Exactly solvable pieces for the SU(4) Heisenberg model on the trillium lattice

SU(4) spins, each with four colours, sit on the infinite trillium lattice (a chiral cubic net with three triangles at each site). Its 3D cell has four sites (A1 to A4), and A2(0,0,−1) is A2 shifted by (0,0,−1) cells. Each cell's twelve bonds are equivalent, with J = 1: A1–A2, A1–A2(0,0,−1), A1–A3, A1–A3(0,1,0), A1–A4, A1–A4(1,0,0), A2–A3, A2–A3(1,0,0), A2–A4(1,0,1), A2–A4(1,−1,1), A3–A4(0,−1,0), A3–A4(0,−1,1).
H = Σ J Pᵢⱼ counts each bond once, and Pᵢⱼ swaps two sites' colours. Bound the ground-state energy per site, e.

Let p be the mean of ⟨P⟩ over the bonds. There are 3 bonds per site, so e = 3p. An operator inequality on a small piece, averaged over its symmetry copies, constrains p in any state. Minimizing e under such constraints gives a lower bound. A piece's sites are numbered as listed. The sum C of all swaps within a set equals Σ (column − row) over the boxes of its Young diagram, which has at most four rows, and subsets' diagrams combine by the Littlewood–Richardson rule. Diagrams are given by row lengths, in the order of the C terms.

Single bonds allow −1 ≤ p ≤ 1, so e ≥ −3, with the optimum p = −1.

Stars.
(a) On the six-arm star {A1, A2, A3, A4, A2(0,0,−1), A3(0,1,0), A4(1,0,0)}, P₁₂+P₁₃+P₁₄+P₁₅+P₁₆+P₁₇ = C(1…7) − C(2…7) has minimum −3, at [2³,1] [2³] (C = −6, −3), [3,2,1,1] [3,2,1] (C = −3, 0) and [4,1³] [4,1,1] (C = 0, 3), and next −2. Its six bonds give 6p ≥ −3, which the last optimum's −6 violates.
By (a), e = (1/2)(6p) ≥ −3/2, now at p = −1/2.

Simplices gain nothing, as p = −1/2 still satisfies the one inequality kept for these pieces: 3p ≥ −3, from equal weights on the triangle {A1, A2, A3}.

Pieces with weighted inner bonds gain nothing, as p = −1/2 still satisfies both inequalities kept for these pieces: −3p ≥ −3, from weights 1 (2–3) and −2 (1–2, 1–3) on the triangle {A1, A2, A3}; and 3p ≥ −3, from weights 2 (1–2, 1–3) and −1 (2–3) on the triangle {A1, A2, A3}.

Trial states give upper bounds.
A group of n sites, antisymmetrized in n colours, has P = −1 inside. Between groups of n and m sites with s colours in common, ⟨P⟩ = s/(nm).
Colour {A1, A2, A3} with 1,2,3 and {A4} with 4, and repeat in every cell. Then p = (3 × (−1) + 6 × 0 + 3 × 1/3)/12 = −1/6, so e ≤ −1/2 = −0.5.
Colour {A1, A2, A3, A4(1,0,0)} with 1,2,3,4, and repeat in every cell. Then p = (4 × (−1) + 8 × 1/4)/12 = −1/6, so e ≤ −1/2 = −0.5.
Random colours have e = 3/4, and the first state gains 5/4 on that.

Each row keeps the pieces above it, except in the last column. Gaps run from the exact fractions above to the −1/2 of the first state, relative to that gain.
pieces added | inequalities kept for these pieces (the strongest for each left side) | e ≥ | gap | e ≥ from these and single bonds
single bonds | 2 | −3.0000 | 200% | −3.0000
stars | 1 | −1.5000 | 80% | −1.5000
simplices | 1 | −1.5000 | 80% | −3.0000
pieces with weighted inner bonds | 2 | −1.5000 | 80% | −3.0000

So −1.5000 ≤ e ≤ −0.5000.

With unweighted pieces alone, the bound depends on the number of colours as follows:
colours | inequalities that decide | e ≥
2 | 3p ≥ 0 (triangle) | 0
3 | 6p ≥ −2 (six-arm star) | −1
4 | 6p ≥ −3 (six-arm star) | −3/2
5 | 6p ≥ −4 (six-arm star) | −2
6 | 6p ≥ −5 (six-arm star) | −5/2
8 | p ≥ −1 (bond) | −3